Building the Kantorovich potential of four electrons on 11 sites of a face-centred cubic lattice

A finite lattice model has four electrons, at most one per site. With coordinates in units of 1/√2, the sites are A (0,1,0), B (0,0,1), C (1,1,1), D (0,2,1), E (2,2,1), F (1,3,1), G (0,4,1), H (1,0,2), J (0,1,2), K (1,2,2), L (1,1,3). The Coulomb pair energy 100/r is rounded to w = 100, 71, 58, 50, 45, 38, 35, 33 at squared distances r² = 1, 2, 3, 4, 5, 7, 8, 9. The mean occupations are ρ = A 0.3, B 0.25, C 0.65, D 0.6, E 0.3, F 0.3, G 0.05, H 0.25, J 0.5, K 0.6, L 0.2. A plan is a mixture of configurations (lists of occupied sites) with these means, and V is the least mean repulsion of any plan. No quantum state with these occupations has less.

The pair energies are
    B   C   D   E   F   G   H   J   K   L
A 100 100 100  58  58  45  58  71  58  45
B     100  71  50  45  35 100 100  58  58
C         100 100  71  45 100 100 100  71
D              71 100  71  58 100 100  58
E                 100  50  58  58 100  58
F                     100  45  58 100  50
G                          33  45  58  38
H                             100  71 100
J                                 100 100
K                                     100

Given any potential u on the sites, call a configuration's repulsion minus its sum of u its net energy. If c is the lowest of the 330 net energies, averaging gives V ≥ c + Σ u_i ρ_i. Start from the Hartree potential Σ_{j≠i} w_ij ρ_j, rounded: u = A 281, B 289, C 318, D 304, E 285, F 280, G 212, H 287, J 313, K 308, L 278. The lowest is BDEL, with c = 366 − 289 − 304 − 285 − 278 = −790, so V ≥ −790 + 1194.4 = 404.4.

If every lowest configuration has at most k electrons in a set S, but ρ(S) > k, raising u on S by δ gains δ(ρ(S) − k), until a fuller configuration ties. Each step scans many sets for an S with a large gain. It lists the configurations that are lowest, then one that ties with them soonest and its present net energy. A site written twice counts double, and is raised by 2δ.
1. S = CDK has ρ = 1.85 but gets 1 from BDEL. BCDK has 3 there, at 529 − 289 − 318 − 304 − 308 = −690, so δ = 100/2 = 50. Now u = (281, 289, 368, 354, 285, 280, 212, 287, 313, 358, 278), c = −840, V ≥ 446.9.
2. S = J has ρ = 0.5 but gets none from BCDK, BDEL. CGJK has 1 there, at 448 − 368 − 212 − 313 − 358 = −803, so δ = 37. Now u = (281, 289, 368, 354, 285, 280, 212, 287, 350, 358, 278), c = −840, V ≥ 465.4.
3. S = ABCEFHJ has ρ = 2.55 but gets 2 from BCDK, BDEL, CGJK. DEHJ has 3 there, at 445 − 354 − 285 − 287 − 350 = −831, so δ = 9. Now u = (290, 298, 377, 354, 294, 289, 212, 296, 359, 358, 278), c = −858, V ≥ 470.35.
4. S = DFJKL has ρ = 2.2 but gets 2 from BCDK, BDEL, CGJK, DEHJ. CFJK has 3 there, at 529 − 377 − 289 − 359 − 358 = −854, so δ = 4. Now u = (290, 298, 377, 358, 294, 293, 212, 296, 363, 362, 282), c = −866, V ≥ 471.15.
5. S = AHKL has ρ = 1.35 but gets 1 from BCDK, BDEL, CFJK, CGJK, DEHJ. AEJK has 2 there, at 445 − 290 − 294 − 363 − 362 = −864, so δ = 2. Now u = (292, 298, 377, 358, 294, 293, 212, 298, 363, 364, 284), c = −868, V ≥ 471.85.
6. S = ADFG has ρ = 1.25 but gets 1 from AEJK, BCDK, BDEL, CDHK, CFJK, CGJK, DEHJ. ACFJ has 2 there, at 458 − 292 − 377 − 293 − 363 = −867, so δ = 1. Now u = (293, 298, 377, 359, 294, 294, 213, 298, 363, 364, 284), c = −869, V ≥ 472.1.
7. S = ACDDEFGJKL has ρ = 4.1 but gets 4 from ACFJ, ADHK, AEJK, AFJK, BCDK, BDEL, CDHK, CFJK, CGJK, DEHJ. CDEJ has 5 there, at 529 − 377 − 359 − 294 − 363 = −864, so δ = 5. Now u = (298, 298, 382, 369, 299, 299, 218, 298, 368, 369, 289), c = −889, V ≥ 472.6.
8. S = ABCDHJJKLL has ρ = 4.05 but gets 4 from ACFJ, ADHK, AEJK, AFJK, BCDK, BDEL, CDEJ, CDFJ, CDFL, CDHK, CFJK, CGJK, DEHJ. ACJK has 5 there, at 529 − 298 − 382 − 368 − 369 = −888, so δ = 1. Now u = (299, 299, 383, 370, 299, 299, 218, 299, 370, 370, 291), c = −893, V ≥ 472.65.

The lowest configurations can now be mixed into ρ, and such a plan attains the bound:
probability | configuration | repulsion | sum of u
0.2 | BDEL | 71 + 50 + 58 + 71 + 58 + 58 = 366 | 1259
0.2 | CFJK | 71 + 100 + 100 + 58 + 100 + 100 = 529 | 1422
0.15 | ADHK | 100 + 58 + 58 + 58 + 100 + 71 = 445 | 1338
0.1 | ACFJ | 100 + 58 + 71 + 71 + 100 + 58 = 458 | 1351
0.1 | CDEJ | 100 + 100 + 100 + 71 + 100 + 58 = 529 | 1422
0.1 | CDHK | 100 + 100 + 100 + 58 + 100 + 71 = 529 | 1422
0.05 | ACJK | 100 + 71 + 58 + 100 + 100 + 100 = 529 | 1422
0.05 | BCDK | 100 + 71 + 58 + 100 + 100 + 100 = 529 | 1422
0.05 | CGJK | 45 + 100 + 100 + 45 + 58 + 100 = 448 | 1341
Hence V = 0.2·366 + 0.2·529 + 0.15·445 + 0.1·458 + 0.1·529 + 0.1·529 + 0.05·529 + 0.05·529 + 0.05·448 = 472.65, which is 124.44 below the mean field, Σ_{i<j} w_ij ρ_i ρ_j ≈ 597.09. Relative to that 124.44, the gap was 55% initially, 5.8% after step 2, 1.2% after step 4, 0.44% after step 6 and 0.040% after step 7.